A moment hierarchy for spins 1 on a hexagonal prism

All 12 sites have spin s = 1. H = Σ J Sᵢ·Sⱼ over 18 bonds:
J = 1 on the path 1–2–…–6, the path 7–8–…–12, 1–6, 1–7, 2–8, 3–9, 4–10, 5–11, 6–12, 7–12
It has 531,441 states and 24 site symmetries. Enclose its ground-state energy E₀.

Bounds are rounded outwards (lower ones down, upper ones up). Gaps and percentages come from the printed bounds.

Luttinger–Tisza. The matrix J has det(x − J) = x⁴(x + 3)(x + 2)²(x + 1)(x − 1)(x − 2)²(x − 3). Its lowest eigenvalue is −3, so J + μ ⪰ 0 for μ = 3. Then H + ½Σ μSᵢ² is a sum of squares, and E₀ ≥ −½Σ μ s(s+1) = −½(12×3×2) ≥ −36.000. With s² instead, unentangled states have ⟨H⟩ ≥ −18.000.

Or split H into solvable pieces and their symmetry images, and add up the minima. S(A) sums the spins on the sites A:
  0.5 S₁·S(2,6,7) ≥ −0.5×1×(3 + 1) = −2 [12 images]
Pairs in several pieces get their full J: 2×0.5 = 1 on 1–2, 1–7 (and pairs equivalent by symmetry). So E₀ ≥ −12×2 = −24. Luttinger–Tisza's optimum would make 0.5 S₁·S(2,6,7) ≈ −3.0, below its minimum.

From above, couple spins of sizes a and b to c (a ⊗ b → c), step by step. In a coupled state Sᵢ acts as gᵢS(A) (projection theorem), with g = 1 at first. Joining A to B adds the energy K times the product S(A)·S(B), where K = Σ J gᵢgⱼ over the bonds between them:
  Align S(1,8,12) to 3: g = 1/3.
  Align S(4,6,11) to 3: g = 1/3.
  S(1,8,12) with S₇, 3 ⊗ 1 → 2: product (6 − 12 − 2)/2 = −4, K = 3×1×(1/3) = 1, energy −4; g scales by (12 − 4)/6 = 4/3 and −1/3.
  S(4,6,11) with S₅, 3 ⊗ 1 → 2: product (6 − 12 − 2)/2 = −4, K = 3×1×(1/3) = 1, energy −4; g scales by (12 − 4)/6 = 4/3 and −1/3.
  S(4,5,6,11) with S₉, 2 ⊗ 1 → 3: product (12 − 6 − 2)/2 = 2, K = 0, energy 0; g scales by (6 + 2)/12 = 2/3 and 1/3.
  S(4,5,6,9,11) with S₁₀, 3 ⊗ 1 → 2: product (6 − 12 − 2)/2 = −4, K = 2×1×(8/27) + 1×(1/3) = 25/27, energy −100/27; g scales by (12 − 4)/6 = 4/3 and −1/3.
  S₂ with S(4,5,6,9,10,11), 1 ⊗ 2 → 3: product (12 − 2 − 6)/2 = 2, K = 0, energy 0; g scales by (2 + 2)/12 = 1/3 and 2/3.
  S(1,7,8,12) with S(2,4,5,6,9,10,11), 2 ⊗ 3 → 1: product (2 − 6 − 12)/2 = −8, K = 2×1×(1/3)×(4/9) + 3×1×(64/243)×(4/9) + 1×(8/27)×(4/9) = 568/729, energy −4544/729; g scales by (6 − 8)/2 = −1 and 2.
  S(1,2,4…12) with S₃, 1 ⊗ 1 → 0: product (0 − 2 − 2)/2 = −2, K = 1×(2/3) + 1×(128/243) + 1×(16/27) = 434/243, energy −868/243.
So E₀ ≤ −2×4 − 100/27 − 4544/729 − 868/243 < −21.508, with S = 0.

Matrix-product states of spin 0 keeping 10, 30, 100 and 141 multiplets (1 s) certify E₀ ≤ −22.803, −22.867, −22.868 and −22.868. From below, minimize ⟨H⟩ over moments that obey ⟨O†O⟩ ≥ 0 for O in a growing span of operators, and two commutator conditions that any ground state meets. Quadratics are Sᵢ·Sⱼ, Sᵢ×Sⱼ and the symmetric traceless tensors SᵢᵃSⱼᵇ (also with i = j). Gaps are relative to the best trial energy, −22.868:
  the identity and the 12 spins, which is Luttinger–Tisza with the best μ (7 moments, <0.1 s): E₀ ≥ −36.000, gap 57%
  + quadratics on the 18 bonds (54 moments, <0.1 s): E₀ ≥ −23.335, gap 2.0%
  + quadratics on 42 pairs within distance 2 (121 moments, 0.1 s): E₀ ≥ −23.132, gap 1.2%
  + quadratics on all 66 pairs (135 moments, 0.2 s): E₀ ≥ −23.046, gap 0.78%
  + ⟨[H, Sᵢ·Sⱼ×Sₖ]⟩ = 0 (135 moments, 0.2 s): E₀ ≥ −23.043, gap 0.77%
  + ⟨[O†, [H, O]]⟩ ≥ 0 (135 moments, 0.6 s): E₀ ≥ −22.981, gap 0.49%
  + Sᵢ(Sⱼ·Sₖ) and Sᵢ·Sⱼ×Sₖ on connected sites (553 moments, 2 s): E₀ ≥ −22.895, gap 0.12%
So −1.9080 ≤ E₀/12 ≤ −1.9056. Entanglement gains at least −18 + 22.868 = 4.868, and the enclosure's width, 0.027, is 0.55% of that.

The quadratics gain 12.954 in reaching −23.046. That bound falls to −23.903 (7% of the gain lost) without Sᵢ·Sⱼ, falls to −27.506 (34% of the gain lost) without Sᵢ×Sⱼ and falls to −23.049 (under 1% of the gain lost) without the tensors.

Uncertified mean ⟨Sᵢ·Sⱼ⟩ in the last relaxation (trial state in brackets):
  distance 1: −1.255 (−1.254) on 12 pairs like 1–2, −1.306 (−1.303) on 6 pairs like 1–7
  distance 2: 0.836 (0.840) on 12 pairs like 1–3, 0.926 (0.928) on 12 pairs like 1–8
  distance 3: −0.806 (−0.814) on 6 pairs like 1–4, −0.834 (−0.842) on 12 pairs like 1–9
  distance 4: 0.766 (0.773) on 6 pairs like 1–10
The pieces' gap of 5.0% arises as the trial state's unrounded correlations give 0.5 S₁·S(2,6,7) ≈ −1.91 against −2.

With ⟨H⟩ at most the trial energy, quadratics and commutators certify that in any ground state ⟨Sᵢ·Sⱼ⟩, averaged over the 12 pairs like 1–2, is in [−1.284, −1.226], below the unentangled limit −1. Likewise S(S+1) ≤ 0.6, so the total spin is 0. As no loop is frustrated, Lieb–Mattis agrees.